Width of the first band of the optical lattice 2.5 cos 2x

An atom on the infinite line has H = −d²/dx² + V with V = 2.5 cos 2x, of period π, in recoil units. Bound the width of band 1, counting the lowest as 1.

Bounds are rounded outwards (lower ones down, upper ones up). Percentages, and bounds on the width for this V, come from the printed numbers.

V is even, so by Floquet theory gap n lies between the levels aₙ and bₙ that grow out of cos nx and sin nx. Band 1 runs from a₀ to min(a₁, b₁), and bounding all three as below shows that these are a₀ and b₁. Adding the amplitudes gives V ≥ v = −2.5.

a₀ is the lowest level among 1, cos 2x, cos 4x, …, where
V × 1 = 2.5 cos 2x
V cos 2x = 1.25 + 1.25 cos 4x
V cos 4x = 1.25 cos 2x + 1.25 cos 6x
Twice the mean of f(H − E)g, for f and g up to cos 4x, is the matrix

  [−2E, 2.5, 0]
  [2.5, 4 − E, 1.25]
  [0, 1.25, 16 − E]

At E = −0.6811 its pivots in Gaussian elimination (exact in sign) are 1.36, 0.0929 and −0.132. As one is negative, min–max gives a₀ < −0.6811. On the omitted waves H − E ≥ q² + v − E, where q ≥ 6 is the wave number. So the Schur complement is at least the matrix minus Σ uuᵀ/(q² + v − E), with u each wave's column of couplings. For the lower bound take E = −0.6813:

omitted | u | denominator
cos 6x | (0, 0, 1.25) | 36 − 2.5 + 0.6813 = 34.1813

The entries that change are
(3, 3): 16.6813 − 1.5625/34.1813 ≈ 16.63559

The pivots become 1.36, 0.0945 and 0.0978. As none is negative, a₀ ≥ −0.6813.

b₁ is the lowest level among sin x, sin 3x, sin 5x, …, where
V sin x = −1.25 sin x + 1.25 sin 3x
V sin 3x = 1.25 sin x + 1.25 sin 5x
V sin 5x = 1.25 sin 3x + 1.25 sin 7x
Up to sin 5x the matrix is

  [−0.25 − E, 1.25, 0]
  [1.25, 9 − E, 1.25]
  [0, 1.25, 25 − E]

At E = −0.417 its pivots are 0.167, 0.0607 and −0.319. As one is negative, b₁ < −0.417. For the lower bound take E = −0.4171:

omitted | u | denominator
sin 7x | (0, 0, 1.25) | 49 − 2.5 + 0.4171 = 46.9171

The entries that change are
(3, 3): 25.4171 − 1.5625/46.9171 ≈ 25.38380

The pivots become 0.167, 0.0664 and 1.86. As none is negative, b₁ ≥ −0.4171.

So 0.264 ≤ b₁ − a₀ ≤ 0.2643. With other numbers of waves in each sector:

waves | a₀ | b₁ | uncertainty/width | time
1 | [−1.2, 0.1] | [−0.48, −0.24] | 583% | 5 ms
2 | [−0.684, −0.669] | [−0.4172, −0.4159] | 6.2% | 7 ms
3 | [−0.681229, −0.681194] | [−0.4170148, −0.4170133] | 0.014% | 2 ms
4 | [−0.68122597, −0.68122594] | [−0.41701471, −0.41701470] | 1.5×10⁻⁵% | 2 ms

The width therefore lies in [0.26421123, 0.26421127], about 26% of the free value 1 − 0.

A band's Wannier function is centred on x = 0 if its two edges have the same parity, and on π/2 otherwise (Kohn, Zak). Certified with up to 24 waves, and rounded outwards:

band | bottom | top | centre
1 | a₀ ≥ −0.682 | b₁ ≤ −0.417 | π/2
2 | a₁ ≥ 2.023 | b₂ ≤ 3.871 | π/2
3 | a₂ ≥ 4.549 | b₃ ≤ 9.070 | π/2

Changing one amplitude:

amplitude of cos 2x | width of band 1
0.625 | [0.724, 0.725]
1.25 | [0.517, 0.518]
2.5 | [0.264, 0.265]
5 | [0.0767, 0.0768]